10 + 3 unequal charges on the sphere S² with the Coulomb repulsion 1/r

13 classical particles lie on the unit sphere in ℝ³: 10 of kind A with charge q = 1 and 3 of kind B with charge q = 2. A pair at chord distance r has the energy qq′ times 1/r. Enclose the lowest total energy E₀.

Bounds are rounded outwards (lower ones down, upper ones up). Unless stated otherwise, gaps come from the printed bounds.

With t = x·y = 1 − r²/2, two unit charges have f(t) = 1/(2 − 2t)^(1/2). The zonal polynomials of S² are P₁ = t, P₂ = (3t² − 1)/2, P₃ = (5t³ − 3t)/2, P₄ = (35t⁴ − 30t² + 3)/8, … By the addition theorem, Σ_ij z_i z_j P_k(t_ij) ≥ 0 for any weights z.

First take z = q. Then any h = Σ c_k P_k ≤ f with c₁, c₂, … ≥ 0 gives E₀ ≥ [256c₀ − 22h(1)]/2, as Σq = 16 and Σq² = 22. That is the Delsarte–Yudin problem for M = 128/11 ≈ 11.636 equal particles. If their low multipoles vanished, a particle's partners would have Σ t^j = M⟨t^j⟩ − 1, with the uniform average ⟨t^j⟩, that is −1, 2.8788, −1, 1.3273, −1, … The best h of degree m touches f at the nodes t of their Gauss or Radau rule, with weights w, and proves 11 Σ w f. The table uses the unrounded t and w.
m | t (w) | f(t) | lower bound
1 | −0.094 (10.64) | 0.6760 | 79.09
2 | −1 (2.57), 0.195 (8.06) | 0.5000, 0.7881 | 84.05
3 | −0.644 (4.94), 0.382 (5.7) | 0.5515, 0.8995 | 86.35
4 | −1 (0.94), −0.460 (4.78), 0.434 (4.92) | 0.5000, 0.5851, 0.9403 | 86.802

A single h touches f at the same t for all pairs, whatever their charges. Instead give pairs of the kinds a and b their own h_ab = c_ab + Σ G_k[a, b] P_k ≤ f. If the matrices G_k are positive semidefinite, each multipole term T_k = ½ Σ_ij q_i q_j G_k[a_i, a_j] P_k(t_ij) is nonnegative, and E is a constant plus Σ_pairs qq′(f − h_ab) + Σ T_k. A certificate of degree 4, checked in interval arithmetic, is
h_AA = 0.84438 + 0.5665 P₁ + 0.334 P₂ + 0.1651 P₃ + 0.053 P₄
h_AB = 0.82685 + 0.5113 P₁ + 0.2654 P₂ + 0.1064 P₃ + 0.025 P₄
h_BB = 0.80739 + 0.4615 P₁ + 0.2109 P₂ + 0.0686 P₃ + 0.0118 P₄
The G_k pass an exact positivity test, with determinants 1.2×10⁻⁵, 3.4×10⁻⁶, 4.9×10⁻⁶, 4.0×10⁻⁷. The constant is qq′c_ab for each pair, less ½q² Σ_k G_k[a, a] for each particle:
E₀ ≥ 45 × 0.84438 + 60 × 0.82685 + 12 × 0.80739 − 5 × 1.1186 − 6 × 0.7528 = 87.18698.

Semidefinite programs give the best certificates. The middle columns are the dual optimum's nearest shell with at least 0.05 partners, as t (partners), and are uncertified.
degree | A around A | A around B | B around B | lower bound | seconds
1 | −0.043 (9) | −0.113 (10) | −0.188 (2) | 79.15 | 0.05
2 | 0.268 (7.18) | 0.165 (6.86) | 0.048 (2) | 84.18 | 0.07
4 | 0.558 (3.72) | 0.374 (5.15) | 0.165 (1.05) | 87.192 | 0.1
5 | 0.569 (3.3) | 0.397 (5.37) | 0.165 (0.63) | 87.3016 | 0.1
6 | 0.561 (3.41) | 0.408 (5.06) | 0.217 (0.66) | 87.3145 | 0.2
10 | 0.565 (3.28) | 0.407 (5.32) | 0.224 (0.45) | 87.3186 | 0.3
18 | 0.565 (3.27) | 0.407 (5.32) | 0.223 (0.45) | 87.3187 | 0.8

The best of 800 numerical descents (point group Cs) has its nearest pairs in these ranges (up to four in a row).
pairs | t (partners) | energy of all such pairs
A around A | 0.63 to 0.52 (3.4), −0.16 to −0.37 (3.4), −0.6 to −0.66 (0.8), −0.72 (0.2) | 34.9476
A around B | 0.48 to 0.36 (4.67), −0.03 (0.67), −0.33 to −0.42 (2.33), −0.49 (0.67) | 44.5684
B around B | 0.29 (0.67), −0.57 (1.33) | 7.8681
So 87.3187 ≤ E₀ ≤ 87.3841. Relative to the correlation energy (the 29.62 saved over random positions), the gap is 2.0% with a single h of degree 4, and with matrices 28% at degree 1, 11% at 2, 0.65% at 4, 0.28% at 5, 0.23% at 6, 0.22% at 10 and 0.22% at 18.

From unrounded values, the last gap comes from f − h on AB pairs (25%), T₄ (18%), T₅ (13%), T₆ (13%) and other terms, each no larger (31% in all). In the degree-18 certificate, the top eigenvectors of G₁, G₂, …, times the charges, weight a B 1.77, 1.52, 1.17, 0.7, −0.03 times as much as an A, against the charge ratio 2.